Band minimum with Raman-type spin–orbit coupling, in a square lattice with plane group p4mm

A spin-½ particle in the infinite plane has H = p² + 0.8 p₁σy + 0.1 σz + V, where p₁ and p₂ are the components of −i∇ along ∇x and across it (on the side of ∇y), and

V = −0.2 C₁ + 0.6 C₂ + 0.2 C₃
C₁ = cos x + cos y
C₂ = cos x cos y
C₃ = cos 3x + cos 3y

Lengths are in units of a/2π and energies of (2πħ/a)²/2m, for a square of side a. Reciprocal vectors G = (h, j) have integer entries, and |G|² = h² + j². Bound its least energy E₁ over all Bloch vectors.

Bounds are rounded outwards (lower ones down, upper ones up), and squared distances are rounded up. Percentages come from the printed numbers.

Term by term V ≥ −(0.2×2 + 0.6×1 + 0.2×2) = −1.4, and subdividing the cell proves V ≥ v = −0.713. First bound E₀, the least energy of p² + V, whose eigenfunction is positive and so fully symmetric.

function | t = p² | mean square
f₁ = 1 | 0 | 1
f₂ = cos x + cos y | 1 | 1
f₃ = cos x cos y | 2 | 1/4
f₄ = cos 2x + cos 2y | 4 | 1
f₅ = cos 2x cos y + cos x cos 2y | 5 | 1/2
f₆ = cos 2x cos 2y | 8 | 1/4
f₇ = cos 3x + cos 3y | 9 | 1
f₈ = cos 4x cos y + cos x cos 4y | 17 | 1/2

C₁f₁ = f₂
C₂f₁ = f₃
C₃f₁ = f₇
Vf₁ = −0.2 f₂ + 0.6 f₃ + 0.2 f₇
C₁f₃ = (1/2) f₂ + (1/2) f₅
C₂f₃ = (1/4) f₁ + (1/4) f₄ + (1/4) f₆
C₃f₃ = (1/2) f₅ + (1/2) f₈
Vf₃ = 0.15 f₁ − 0.1 f₂ + 0.15 f₄ + 0.15 f₆ + 0.1 f₈

Orthogonal to f₁ and f₃, p² + V ≥ t + v ≥ 1 − 0.713 = 0.287. So E = −0.123 is a lower bound if the Schur complement of p² + V − E on f₁ and f₃ is nonnegative. Each other function lowers that by at most the product of its couplings over t + v − E, which leaves [[a, b], [b, c]], with
a = 0.123 − 0.04/0.41 − 0.04/8.41 ≥ 0.0206
c = 0.53075 − 0.01/0.41 − 0.0225/3.41 − 0.005625/7.41 − 0.005/16.41 ≥ 0.4986
|b| = |0.15 − 0.02/0.41| ≤ 0.1013
As a > 0 and ac ≥ b², E₀ ≥ −0.123. From above, f₁ + u f₃ has energy (0.3 u + 0.5 u²)/(1 + 0.25 u²), and u = −0.29 gives E₀ ≤ −0.044. More functions give −0.0702 ≤ E₀ ≤ −0.0701.

Without V the least energy is min [p² − √(0.64 p² + 0.01)] = −0.175625, so E₁ ≥ −0.889. Multiplying the minimizing spinor plane wave by that eigenfunction gives E₁ ≤ E₀ − 0.175625 ≤ −0.245. Completing squares, H = (p₁ + 0.4σy)² + p₂² − 0.16 + 0.1σz + V. A gauge field, even a matrix one, can't bring the kinetic energy below that of the spinor's modulus, so this diamagnetic inequality gives E₁ ≥ E₀ − 0.16 − 0.1 ≥ −0.331. Or give a share s of p² to the spin terms and the rest to V, and add the two parts' least energies. These rows include the best of s = 0.1, 0.2, …, 0.9:

s | spin part ≥ | lattice part ≥ | E₁ ≥
0.5 | −0.328 | −0.117 | −0.445
0.7 | −0.240 | −0.164 | −0.404
0.9 | −0.192 | −0.307 | −0.499

V's symmetries that keep the two axes, with the spin turned to match and time reversed for each reflection, leave 1/4 of the zone, a quadrilateral with corners Γ = (0, 0), X = (1/2, 0), X′ = (0, 1/2) and M = (1/2, 1/2). Keep 138 spinor waves, and use H ≥ p² − 0.8 |p| − 0.813 on the rest, with |p| ≥ |G| − max |k|, in a Schur complement at energy 0.5, to get a lower matrix. Cut the domain into cells, and let μ be the lower matrix's least eigenvalue at k, which is at most the lowest band there. For any point c, μ − |k − c|² is concave in k, so its least value at the corners bounds the whole cell. With rounded entries, eight triangles give E₁ ≥ −0.255:

corners | μ there | c | squared distance to c | least difference
Γ, X′, (1/4, 1/4) | −0.183, 0.011, −0.178 | (0.12, 0.12) | 0.029, 0.159, 0.034 | −0.212
Γ, (1/4, 0), (1/4, 1/4) | −0.183, −0.236, −0.178 | (0.23, 0.01) | 0.053, 0.001, 0.058 | −0.237
(1/4, 0), (3/8, 0), (3/8, 1/8) | −0.236, −0.250, −0.235 | (0.37, 0) | 0.015, 0.001, 0.016 | −0.251
(1/4, 0), (3/8, 1/8), (1/4, 1/4) | −0.236, −0.235, −0.178 | (0.31, 0.06) | 0.008, 0.009, 0.040 | −0.244
(1/4, 1/4), X′, M | −0.178, 0.011, −0.057 | (1/4, 1/4) | 0, 0.125, 0.125 | −0.182
(1/4, 1/4), X, (1/2, 1/4) | −0.178, −0.247, −0.187 | (0.44, 0.06) | 0.073, 0.008, 0.040 | −0.255
(1/4, 1/4), (1/2, 1/4), M | −0.178, −0.187, −0.057 | (0.39, 0.25) | 0.020, 0.013, 0.075 | −0.200
(3/8, 0), X, (3/8, 1/8) | −0.250, −0.247, −0.235 | (0.43, 0) | 0.004, 0.005, 0.019 | −0.254

Ritz's value at about (0.393, 0), found by the bisection below, gives E₁ ≤ −0.249654. The slack is the distance to the best upper bound, as a share of E₀ − E₁ ≈ 0.180. Now bisect the worst cell repeatedly, each half keeping its parent's bound if that is better. Here the corner values and distances aren't rounded.

method | E₁ ≥ | slack | time
diamagnetic | −0.331 | 45% | –
sharing, s = 0.7 | −0.404 | 86% | –
two triangles | −0.285 | 20% | 39 ms
eight triangles | −0.2526 | 1.6% | 0.2 s
30 triangles | −0.249656 | 0.0011% | 0.9 s

So −0.249656 ≤ E₁ ≤ −0.249654. At Γ the band is at least −0.183, so the minimum isn't there. The spin terms gain between 1.02 and 1.03 times what they do without V. At other couplings:

spin–orbit terms times | E₀ − E₁ | without V | a near-best k
0.5 | [0.102, 0.103] | 0.100 | (0, 0)
1 | [0.179, 0.180] | 0.176 | (0.39, 0)
1.5 | [0.369, 0.370] | 0.367 | (0.42, 0)